Casimir bounds for Fe₉ as a 9-site fragment of the simple cubic lattice

All 9 sites are Fe³⁺ (s = 5/2). H = Σ J Sᵢ·Sⱼ over 10 bonds (model values, cm⁻¹):
J = 50 on 1–2, 1–4, 2–5, 3–5, 4–5, 5–6, 5–7, 5–8, 6–9, 8–9
Bound E₀, the lowest of its 1.0×10⁷ energies, by splitting H into solvable pieces.

Bounds are rounded outwards (lower ones down, upper ones up). Gaps, the slack and its shares come from the printed numbers.

If H is a sum of pieces, E₀ is at least the sum of their lowest eigenvalues. S(A) sums the spins on the sites A, so S(A)² = Σ s(s+1) + 2Σ Sᵢ·Sⱼ. Two such spins of sizes a and b, coupled to c (written a ⊗ b → c), have S(A)·S(B) = [c(c+1) − a(a+1) − b(b+1)]/2. Images are under the 16 symmetries generated by (6 8), (2 4), (1 9)(2 6)(4 8) and (3 7).

Minimizing each bond, E₀ ≥ −10×50×(5/2)×(5/2 + 1) = −4375. That would need S₅·S(2,3,4,6,7,8) = −6×8.75 = −52.5, below its minimum −40.

A star is a site with some of its neighbours. A linear program shares the couplings among stars:
  50 S₅·S(2,3,4,6,7,8) ≥ −50×(5/2)×(15 + 1) = −2000
  50 S₁·S(2,4) ≥ −50×(5/2)×(5 + 1) = −750; likewise S₉·S(6,8)
So E₀ ≥ −2000 − 2×750 = −3500. Bicliques such as S(1,5)·S(2,4) gain nothing.

Any state's mean energy bounds E₀ from above. A collinear state with 2, 3, 4, 6, 7, 8 down satisfies every bond and gives −10×312.5 = −3125. In a coupled state Sᵢ acts as gᵢS(A) (projection theorem), with g = 1 at first. Joining A to B adds the energy K times the product S(A)·S(B), where K = Σ J gᵢgⱼ over the bonds between them:
  Align S(2,4) to 5: g = 1/2.
  Align S(3,7) to 5: g = 1/2.
  Align S(6,8) to 5: g = 1/2.
  S(6,8) with S₉, 5 ⊗ 5/2 → 5/2: product (8.75 − 30 − 8.75)/2 = −15, K = 2×50×(1/2) = 50, energy −750; g scales by (30 − 15)/8.75 = 12/7 and −5/7.
  S(3,7) with S(6,8,9), 5 ⊗ 5/2 → 15/2: product (63.75 − 30 − 8.75)/2 = 12.5, K = 0, energy 0; g scales by (30 + 12.5)/63.75 = 2/3 and 1/3.
  S₁ with S(2,4), 5/2 ⊗ 5 → 5/2: product (8.75 − 8.75 − 30)/2 = −15, K = 2×50×(1/2) = 50, energy −750; g scales by (8.75 − 15)/8.75 = −5/7 and 12/7.
  S(1,2,4) with S(3,6,7,8,9), 5/2 ⊗ 15/2 → 10: product (110 − 8.75 − 63.75)/2 = 18.75, K = 0, energy 0; g scales by (8.75 + 18.75)/110 = 1/4 and 3/4.
  S(1,2,3,4,6,7,8,9) with S₅, 10 ⊗ 5/2 → 15/2: product (63.75 − 110 − 8.75)/2 = −27.5, K = 4×50×(3/14) + 2×50×(1/4) = 475/7, energy −26125/14.
So E₀ ≤ −2×750 − 26125/14 = −47125/14, with S = 15/2.

method | certified E₀ | relative gap to −3434.3
10 bonds | ≥ −4375.0 | 27%
+ 63 stars | ≥ −3500.0 | 1.9%
+ 2 bicliques | ≥ −3500.0 | 1.9%
+ mixtures of S(A)², S(B)², S(A)·S(B) (0.1 s) | ≥ −3500.0 | 1.9%
SDP, ⟨O†O⟩ ≥ 0 for O linear in the spins (11 moments, <0.1 s) | ≥ −4375.1 | 27%
SDP, O quadratic (131 moments, 0.1 s) | ≥ −3436.1 | 0.052%
collinear | ≤ −3125.0 | 9.0%
coupled | ≤ −3366.0 | 2.0%
matrix-product state (68 multiplets kept, S = 15/2, 2 s) | ≤ −3434.3 | 0

Uncertified ⟨Sᵢ·Sⱼ⟩, averaged over images, in the matrix-product state (coupled state in brackets): −7.35 (−7.50) on 1–2, −6.49 (−5.89) on 2–5, −6.65 (−6.88) on 3–5. The last split's slack, −3434.3 + 3500 = 65.7, divides among its pieces by how far their means in that state (from unrounded correlations) exceed their minima:
piece | mean | minimum | share with images
50 S₅·S(2,3,4,6,7,8) | −1963.4 | −2000 | 56%
50 S₁·S(2,4) | −735.5 | −750 | 44%